An infinite sheet of corner-sharing squares of BeH₂, with a cell of 6.4 bohr and model ions

The sheet has two perpendicular axes of 6.4 bohr, and each cell holds Be at (0, 0, 0) and H at (1/2, 0, 0), (0, 1/2, 0), given as two fractions of those axes and a height z in bohr. The atoms are clamped model ions, with Z = 2, r_c = 1 for Be, and Z = 1, r_c = 0 for H (a bare nucleus). They repel as point charges, and attract an electron by −Z[erf(2r/r_c + 2) + erf(2r/r_c − 2)]/2r. Electrons, N = 4 per cell, move in all of three-dimensional space with kinetic energy p²/2 and repulsion 1/r (atomic units). Bound the ground-state energy per cell, e, in the limit of large periodic supercells. Then do the same for a second geometry (trigonal-prismatic (1H) layer), with N = 4. That sheet has two axes of 4.8 bohr at 120°, and each cell holds Be at (0, 0, 0) and H at (1/3, 2/3, 2.05), (1/3, 2/3, −2.05), given as two fractions of those axes and a height z in bohr.

Bounds are rounded outwards (lower ones down, upper ones up). Gaps, percentages and bounds on energy differences come from the printed numbers.

From below. Replace the repulsion by erf(r/s)/r with s = 2, which is smaller and has a positive Fourier transform. Its energy then lies above its tangent at any reference charge (Onsager). Neutralize each ion by Gaussian clouds ∝ exp(−r²/w²), with the charges Be 2 (w = 2.3); H 1 (w = 0.65). The electrons become independent, and a cloud of charge q adds q erf(r/√(w² + s²))/r to its ion's potential, which makes it short-ranged:

r | 0.6 | 1 | 2 | 4 | 6
Be | 0.30 | −0.29 | −0.35 | −0.032 | −0.0018
H | −1.1 | −0.50 | −0.089 | −0.0018 | ≈ 0

The constants per cell are −N/(s√π) = −1.1284 for the electrons' self-energy, −1.1037 for the clouds', and 0.3949 from the leftover repulsions Σqq′ erfc(d/√(w² + w′² + s²))/d between sites at distance d. They come from these pairs, at unrounded d:

pair | d | number per cell | energy
Be–H | 3.200 | 4 | 0.3662
H–H | 4.525 | 4 | 0.0032
Be–Be | 6.400 | 2 | 0.0222
Be–H | 7.155 | 8 | 0.0026
others | – | – | 0.0007

Neumann walls can only lower the levels, so cut space at a centred slab of thickness 12. Outside it the potential exceeds −0.0019, so nothing there lies below the Fermi level, −0.119. Each screened ion's potential is negative from the walls on, so adding its mirror images lowers the potential inside and makes it periodic. Those bands are certified with 4367 cosine and plane waves, where a Schur complement for the others costs 0.016, and on 100 k-points, where concavity in k costs 0.0096. With both allowances they sum to at least −1.0378, and the occupied ones, with all but the farthest waves' part of that complement, are:

band | parity | near k = 0 | sampled range | electrons | energy
1 | even in z | −0.373 | −0.373 to −0.238 | 2 | −0.6246
2 | even in z | −0.119 | −0.246 to −0.119 | 2 | −0.4001
The energies total −1.0247. Concavity, the farthest waves and rounding take off another 0.0131.

From above. Take Bloch orbitals that vanish on the walls (4154 waves, periodic parts frozen around each of 36 k-points). Confining the electric field to the slab can only raise its energy (Thomson), which bounds the electrostatics by an Ewald sum over mirror images, whose cores only repel. The freezing damps exchange at separation r by no more than a factor 1 − (r/21)², and what lies beyond is negative and dropped.

trial state | kinetic | ions and Hartree ≤ | exchange ≤ | e ≤ | time
unpolarized | 1.4585 | −2.4696 | −0.9944 | −2.005 | 22 s

The lower bound depends on the clouds as follows, each with its own s. The sums list the three constants in the order above, and gaps are relative to the trial state's exchange energy.

clouds | s | constants + bands | e ≥ | gap to −2.027, over 0.9944 | time
points (w = 0) | 2.5 | −0.9027 − 1.3541 + 0.1856 − 0.9683 | −3.040 | 102% | 45 s
Be 2 (w = 2.3); H 1 (w = 0.65) | 2 | −1.1284 − 1.1037 + 0.3949 − 1.0378 | −2.875 | 85% | 44 s
Be 2 (w = 2.3); H 0.6 (w = 0.51) + 0.4 (w = 0.83) | 2 | −1.1284 − 1.1034 + 0.3955 − 1.0387 | −2.875 | 85% | 45 s

At fixed clouds, s trades two losses, measured here in the best trial state: the dropped repulsion erfc(r/s)/r, mirror images included, and the energy of the density's fluctuations about its mean.

s | dropped repulsion | fluctuations | constants + bands | e ≥
0.9 | 0.0956 | 1.60 | −2.5075 − 1.5458 + 0.2004 − 0.1468 | −4.000
1.4 | 0.208 | 0.797 | −1.6120 − 1.3110 + 0.2700 − 0.4261 | −3.080
2 | 0.383 | 0.420 | −1.1284 − 1.1037 + 0.3949 − 1.0378 | −2.875
2.5 | 0.561 | 0.273 | −0.9027 − 0.9737 + 0.5352 − 1.5858 | −2.927
3 | 0.766 | 0.189 | −0.7523 − 0.8696 + 0.7076 − 2.1548 | −3.070

The walls can also be moved in. The spreads are the electrons' uncertified rms z.

slab | potential outside ≥ | e ≥ (Neumann) | spread | e ≤ (Dirichlet) | spread
7 | −0.074 | −2.908 | 1.09 | −1.989 | 0.988
10 | −0.0089 | −2.877 | 1.04 | −2.027 | 1.10
12 | −0.0019 | −2.875 | 1.02 | −2.005 | 1.15

So −2.875 ≤ e ≤ −2.027, a gap of 0.212 per electron. Per cell it is 85% of the trial exchange energy and 42% of the upper bound's size. Narrowing the slab to 7 costs 0.033 below and 0.016 above. At s = 2 the two losses make up 44.0% and 48.3% of the widest slab's gap of 0.870, and the band sum's allowances 2.9%, which leaves 4.8% for the rest.

The second sheet. With s = 1.9 and the clouds Be 2 (w = 2.4); H 1 (w = 0.92), the pair terms include 0.4429 from 6 Be–H at 3.447, 0.0029 from 1 H–H at 4.100, 0.2024 from 3 Be–Be at 4.800, 0.0040 from 6 H–H at 4.800 and 0.0181 from 6 Be–H at 5.910. In a slab of 12, the floor outside is −0.0051 and the bands fill to −0.164:

band | parity | near k = 0 | sampled range | electrons | energy
1 | even in z | −0.546 | −0.546 to −0.313 | 2 | −0.8372
2 | odd in z | −0.350 | −0.350 to −0.164 | 2 | −0.4847
The energies total −1.3219. Concavity, the farthest waves and rounding take off another 0.0100.

trial state | kinetic | ions and Hartree ≤ | exchange ≤ | e ≤ | time
unpolarized | 1.6118 | −2.5369 | −1.0512 | −1.976 | 15 s

clouds | s | constants + bands | e ≥ | gap to −1.976, over 1.0512 | time
points (w = 0) | 2.2 | −1.0258 − 1.5387 + 0.1030 − 0.6660 | −3.128 | 110% | 13 s
Be 2 (w = 2.4); H 1 (w = 0.92) | 1.9 | −1.1878 − 1.0702 + 0.6770 − 1.3319 | −2.913 | 89% | 13 s
Be 1.1 (w = 2.4) + 0.9 (w = 2.5); H 0.6 (w = 0.65) + 0.4 (w = 1.4) | 1.9 | −1.1878 − 1.0515 + 0.7225 − 1.3963 | −2.914 | 89% | 13 s

s | dropped repulsion | fluctuations | constants + bands | e ≥
0.85 | 0.101 | 1.70 | −2.6550 − 1.3710 + 0.3863 − 0.3104 | −3.951
1.3 | 0.221 | 0.868 | −1.7360 − 1.2344 + 0.4805 − 0.6260 | −3.116
1.9 | 0.446 | 0.440 | −1.1878 − 1.0702 + 0.6770 − 1.3319 | −2.913
2.4 | 0.698 | 0.280 | −0.9403 − 0.9562 + 0.9089 − 2.0300 | −3.018
2.8 | 0.944 | 0.206 | −0.8060 − 0.8784 + 1.1406 − 2.6620 | −3.206

slab | potential outside ≥ | e ≥ (Neumann) | spread | e ≤ (Dirichlet) | spread
9 | −0.070 | −2.953 | 2.02 | −1.928 | 1.87
10 | −0.031 | −2.926 | 1.99 | −1.959 | 1.92
12 | −0.0051 | −2.913 | 1.96 | −1.976 | 1.97

So −2.913 ≤ e ≤ −1.976, a gap of 0.234 per electron. Per formula unit, the second energy minus the first lies between −0.886 and 0.899, though the upper bounds alone differ by 0.051.